A two-dimensional donor with Rashba coupling, in a Zeeman field

In effective atomic units, H = ½p² + (σ_xp_y − σ_yp_x) − 0.25σ_z − 1/r, with Pauli matrices σ. Enclose E, the lowest level with J_z = L_z + σ_z/2 = −1/2, in the 2D continuum.

Bounds, including intermediate ones, are rounded outwards (lower ones down, upper ones up), and each ε up to which W ≥ 0 is proved is rounded down. Gaps and percentages come from the printed numbers.

Without the attraction, H₀ has the lowest band ½p² − √(p_y² + p_x² + 0.25²). At its minimum the spin makes an angle with the field whose cosine is 0.25, and the energy is E₀ = −1²/2 − 0.25²/2 = −0.53125.

Absorbing the coupling into a matrix gauge field costs at most (1 + 1)/2, so the diamagnetic inequality gives E ≥ −2 − 1 − 0.25 = −3.25. Giving 0.33p² to the attraction puts its lowest level in this sector, n = 1/2, at −2/0.66. Then the band of H₀ − 0.33p² starts at −1²/0.68 − 0.34·0.25²/2 ≥ −1.482. Together, E ≥ −4.513. From above, the trial function e^(−λr) with n, m, spin = 1/2, 0, ↓ has ⟨H⟩ = 0.5λ² − 2λ + 0.25, and λ = 2 gives E ≤ −1.75.

To prove E ≥ ε, show that H − ε has no negative eigenvalue. For a share t of the kinetic energy, write H − ε = [t(p² + λ²)/2 − 1/r] + W. The bracket is diagonal in the Sturmians, which are Coulomb functions with the common exponent λ and ⟨1/r⟩ = 1. Its entries are tλn − 1, with n = radial nodes + |m| + ½, so only the first few are negative. If W ≥ 0, then W ≥ WP(PWP)⁻¹PW for any projector P (Aronszajn), and with P on a few Sturmians that leaves a finite matrix. For one function φ, with w = ⟨s, Wφ⟩ on each Sturmian s, the determinant changes sign, so that one negative eigenvalue is lifted, if ⟨φ, Wφ⟩ + Σw²/(tλn − 1) < 0. Sturmians left out of a table have w = 0.

Take t = 0.556, λ = 2.5 and ε = −2.89. Then the band of H₀ − 0.278p² starts at −1²/0.888 − 0.444·0.25²/2 ≥ −1.14001. That is at least ε + tλ²/2 = −1.1525, so W ≥ 0. For the single Sturmian φ with n, m, spin = 1/2, 0, ↓,
  Wφ = [0.555/r − 0.235 + (σ_xp_y − σ_yp_x) − 0.25σ_z]φ.
The table has each operator's element between s and φ at λ = 1. By scaling, w is their sum with the weights −0.235/2.5 = −0.094, 1 and −0.25/2.5 = −0.1, plus 0.555 for s = φ.
s (n, m, spin) | overlap | σ_xp_y − σ_yp_x | σ_z | w | tλn − 1 | w²/(tλn − 1)
1/2, 0, ↓ | 1/2 | 0 | −1/2 | 0.55800 | −0.305 | −1.0209
3/2, 0, ↓ | −1/2 | 0 | 1/2 | −0.0030000 | 1.085 | 8.29e-6
3/2, −1, ↑ | 0 | −√2/2 | 0 | −0.70711 | 1.085 | 0.46083
The last column and ⟨φ, Wφ⟩ = 0.55800 add up to −0.0021 < 0. That lifts the bracket's only negative entry, so E ≥ −2.89.

A mixture φ = Σ c·s does better, at t = 0.53, λ = 2.5 and ε = −2.76. Then the band of H₀ − 0.265p² starts at −1²/0.94 − 0.47·0.25²/2 ≥ −1.07852. That covers ε + tλ²/2 = −1.10375. With ⟨X⟩ for ⟨s, Xφ⟩ at λ = 2.5,
  w = ⟨s, Wφ⟩ = 1.175·n·c − 0.365⟨1⟩ + ⟨σ_xp_y − σ_yp_x⟩ − 0.25⟨σ_z⟩.
s (n, m, spin) | c | ⟨1⟩ | ⟨σ_xp_y − σ_yp_x⟩ | ⟨σ_z⟩ | w | tλn − 1 | w²/(tλn − 1)
1/2, 0, ↓ | 4 | 0.8000 | −0.7071 | −0.8000 | 1.551 | −0.3375 | −7.128
3/2, 0, ↓ | 0 | −0.8000 | 0 | 0.8000 | 0.09200 | 0.9875 | 0.0086
3/2, −1, ↑ | 1 | 0.6000 | −2.828 | 0.6000 | −1.435 | 0.9875 | 2.085
5/2, 0, ↓ | 0 | 0 | 0.7071 | 0 | 0.7071 | 2.3125 | 0.2162
5/2, −1, ↑ | 0 | −0.3464 | 0 | −0.3464 | 0.2130 | 2.3125 | 0.020
Here Σ cw = 4.769 and the last column sums to −4.798. Their total is negative, so E ≥ −2.76.

Now P takes all Sturmians with n ≤ N. The upper bound is Rayleigh–Ritz's in the same shells, with its own λ, and both are checked in interval arithmetic.
N | functions | λ | t | lower | upper | gap/binding | seconds, given λ
1/2 | 1 | 2.4 | 0.58 | −2.89 | −1.75 | 0.52 | 0.009
3/2 | 3 | 2.3 | 0.58 | −2.754 | −2.702 | 0.024 | 0.009
5/2 | 5 | 2.3 | 0.58 | −2.74018 | −2.7361 | 0.0018 | 0.009
9/2 | 9 | 2.3 | 0.58 | −2.7394419 | −2.739425 | 7.7e-6 | 0.009
13/2 | 13 | 2.3 | 0.58 | −2.739439168 | −2.739439114 | 2.4e-8 | 0.009
The binding energy obeys 2.208189114 ≤ E₀ − E ≤ 2.208189168, and relative gaps use its lower end. The earlier lower bounds fall short of the best upper one by 23% (diamagnetic inequality), 80% (shared kinetic energy), 6.8% (one-function projection) and 0.93% (mixture).

Perturbation theory from −2 adds 0.25 at first order, and −1 (|m| = 1) at second order. Its total, −2.7500, is below the best lower bound by 0.48% of the binding energy.

At N = 5/2 and λ = 2.3, a small t leaves more Sturmians with tλn < 1, and a large t makes W ≥ 0 fail sooner:
t | 1/(tλ) | W ≥ 0 is proved up to ε = | lower
0.06 | 7.25 | −0.720 | none found
0.1 | 4.35 | −0.849 | none found
0.3 | 1.45 | −1.530 | −2.7494
0.58 | 0.750 | −2.738 | −2.74018
0.79 | 0.550 | −4.478 | −4.48

The best Ritz function's moments (uncertified), with the first trial's in brackets, are ⟨1/r⟩ ≈ 4.03 (4.00), ⟨r⟩ ≈ 0.493 (0.500), ⟨σ_xp_y − σ_yp_x⟩ ≈ −1.71 (0) and ⟨σ_z⟩ ≈ −0.531 (−1.00). The weights of abs(m) = 0 and 1 are 0.7656 and 0.2344.

Other levels, bounded the same way:
sector | level | lower | upper | level − E ≥ | ≤
J_z = 1/2 | 1 | −3.0446 | −3.0445 | −0.3052 | −0.3050
J_z = 3/2 | 1 | −1.1366 | −1.1365 | 1.6028 | 1.6030
J_z = −3/2 | 1 | −1.0739 | −1.0738 | 1.6655 | 1.6657

Varying the Zeeman field:
Zeeman field | E₀ | binding at least | at most
0 | −0.5 | 2.3828 | 2.3829
0.125 | −65/128 | 2.3007 | 2.3008
0.25 | −0.53125 | 2.2081 | 2.2082
0.5 | −0.625 | 1.9939 | 1.9940
1 | −1 | 1.4689 | 1.4690